Lehmann's bounds on two ¹A₁ levels of He₂H₂⁴⁺ (pair of crossed bonds 3R/2 apart, R = 1.5 bohr)

Two electrons move in the continuum around fixed nuclei: the bonds He(1)–He(2) and H(1)–H(2) have length R and are perpendicular to each other and to the line between their midpoints, which are 3R/2 apart, where R = 1.5. In atomic units Ĥ = h₁ + h₂ + 1/r₁₂, with h = −∇²/2 − 2/r_He(1) − 2/r_He(2) − 1/r_H(1) − 1/r_H(2). Energies omit the nuclear repulsion, 1/1.5 + 4/1.5 + 4·2/2.4875 ≈ 6.549. The point group is C2v, with He(1) at (0.75, 0, −0.75), He(2) at (−0.75, 0, −0.75), H(1) at (0, 0.75, 1.50) and H(2) at (0, −0.75, 1.50). In the sector ¹A₁ (totally symmetric), the levels are E₀ ≤ E₁ ≤ …, with each multiplet counted once. Enclose the lowest few together.

Energy bounds are rounded outwards (lower ones and ρ down, upper ones up), and certified gaps are rounded up. The height above E₀ and its percentage come from the printed bounds.

The states of h below −0.87 are counted by the eigenvalues above 1 of its Birman–Schwinger kernel. Expanding that in 2024 Sturmians, with a bound on the rest, shows that eigenvalue number 29 is at most 0.965, so there are only 28: 12×a₁ + 7×b₁ + 6×b₂ + 3×a₂. Gaussian orbitals |i⟩ approximate those, and 2×b₂ + 3×a₁ + 2×b₁ + a₂ more allow for correlation. Bounds on their residuals prove h ≥ Σ eᵢ|i⟩⟨i| − 0.87(1 − P), where P projects on all 36. These are the main ones used below, with their radius about the centre of charge, their mean inverse distance from each kind of centre (which shows where they sit) and their e:

orbital | √⟨r²⟩ | ⟨1/r_He(1)⟩ | ⟨1/r_H(1)⟩ | e
1a₁ | 1.19 | 1.37 | 0.42 | −4.481
1b₁ | 1.36 | 1.43 | 0.40 | −3.607
2a₁ | 1.66 | 0.54 | 0.95 | −2.952
3a₁ | 2.1 | 0.62 | 0.53 | −2.090
4a₁ | 2.4 | 0.56 | 0.41 | −1.869
5a₁ | 2.3 | 0.61 | 0.42 | −1.713
6a₁ | 3.0 | 0.39 | 0.44 | −1.489

Without repulsion a configuration has its bare energy, the sum of its e. A state with an electron outside P is only known to lie above −4.481 − 0.87 = −5.351, a ceiling on every bound from these orbitals. Bazley's projection restores part of the repulsion: by Cauchy–Schwarz, 1/r₁₂ is at least the operator that is (Q r₁₂ Q)⁻¹ on a set Q of configurations and 0 elsewhere, so that replacement lowers every level.

Alone in Q, a configuration is lifted by 1/⟨r₁₂⟩, which is less than its true ⟨1/r₁₂⟩, while the others stay at their bare energies. The lowest few are:

sector | configuration | bare | ⟨r₁₂⟩ | bare + 1/⟨r₁₂⟩ | ⟨1/r₁₂⟩
¹A₁ | (1a₁)² | −4.481 − 4.481 = −8.962 | 1.251 | −8.16 | 1.06
¹A₁ | 1a₁ 2a₁ | −4.481 − 2.952 = −7.433 | 2.140 | −6.97 | 0.581
¹A₁ | (1b₁)² | −3.607 − 3.607 = −7.214 | 1.467 | −6.53 | 0.998
¹A₁ | 1a₁ 3a₁ | −4.481 − 2.090 = −6.571 | 2.026 | −6.08 | 0.683
¹A₁ | 1a₁ 4a₁ | −4.481 − 1.869 = −6.350 | 2.343 | −5.92 | 0.585
¹A₁ | 1a₁ 5a₁ | −4.481 − 1.713 = −6.194 | 2.268 | −5.75 | 0.590
¹A₁ | 1a₁ 6a₁ | −4.481 − 1.489 = −5.970 | 3.105 | −5.65 | 0.403

That projection supplies a ρ ≤ Eₙ. Take the lowest n Ritz functions ψ of K correlated Gaussians, with upper bounds λ and residuals r = (Ĥ − λ)ψ. If their matrix of (Ĥ − x)(Ĥ − ρ) has k negative eigenvalues, then at least k levels lie between x and ρ, so Eₙ₋ₖ > x. That is Lehmann's bound. Even with half its kinetic energy, h is certified to stay above −7. So with T the electrons' kinetic energy and any s > 0, Ĥ + c ≥ (T + s)/2 for c = 14 + s/2. Dividing the product by Ĥ + c gives a weighted bound, in which (ρ + c)μ takes the place of ‖r‖² when x is near λ, for a certified μ ≥ 2⟨r|(T + s)⁻¹|r⟩. For comparison, "one by one" estimates the gap from applying that to single functions from the top down, each taking as its ρ the better of the result for the level above and Bazley's bound on it.

¹A₁ has 15·16/2 (a₁⊗a₁) + 9·10/2 (b₁⊗b₁) + 8·9/2 (b₂⊗b₂) + 4·5/2 (a₂⊗a₂) = 211 configurations. With Q made from the lowest orbitals:

orbitals | size of Q | E₀ ≥ | E₁ ≥ | E₂ ≥
1 | 1 | −8.163 | −7.433 | −7.214
2 | 2 | −8.131 | −7.433 | −6.571
3 | 4 | −8.125 | −6.956 | −6.571
4 | 5 | −8.123 | −6.955 | −6.571
6 | 10 | −8.116 | −6.945 | −6.450
9 | 21 | −8.101 | −6.936 | −6.430
13 | 34 | −8.097 | −6.929 | −6.419
28 | 133 | −8.089 | −6.925 | −6.405
32 | 175 | −8.073 | −6.921 | −6.373
36 | 211 | −8.055 | −6.919 | −6.346

Take n = 2, ρ = −6.346, s = 2 and c = 15. In brackets is each Ritz value's gap to its weighted lower bound, with both rounded outwards:

K | λ₀ | λ₁ | seconds
8 | −7.975 (0.416) | −6.863 (1.055) | 0.7
16 | −8.002 (0.092) | −6.889 (0.427) | 1.6
32 | −8.007 (0.021) | −6.899 (0.077) | 4.0
64 | −8.0089 (0.0029) | −6.900 (0.016) | 13
128 | −8.00913 (0.00042) | −6.9013 (0.0022) | 46
256 | −8.009158 (0.000061) | −6.90134 (0.00029) | 190

At K = 256, the certified gaps compare with the estimates from the matrix's diagonal alone:

level | ‖r‖²/(ρ − λ) | unweighted gap | μ(ρ + c)/(ρ − λ) | weighted gap | one by one
E₀ | 0.150/1.663158 ≈ 0.090 | 0.092 | 1.15×10⁻⁵·8.654/1.663158 ≈ 6.0×10⁻⁵ | 0.000061 | 8.4×10⁻⁵
E₁ | 0.0982/0.55534 ≈ 0.18 | 0.18 | 1.76×10⁻⁵·8.654/0.55534 ≈ 0.00027 | 0.00029 | 0.00027

level | leading configurations (uncertified) | best enclosure | height above E₀
E₀ | (1a₁)² 95% | [−8.009219, −8.009158] | —
E₁ | 1a₁ 2a₁ 94% | [−6.90163, −6.90134] | [1.107528, 1.107879] (±0.016%)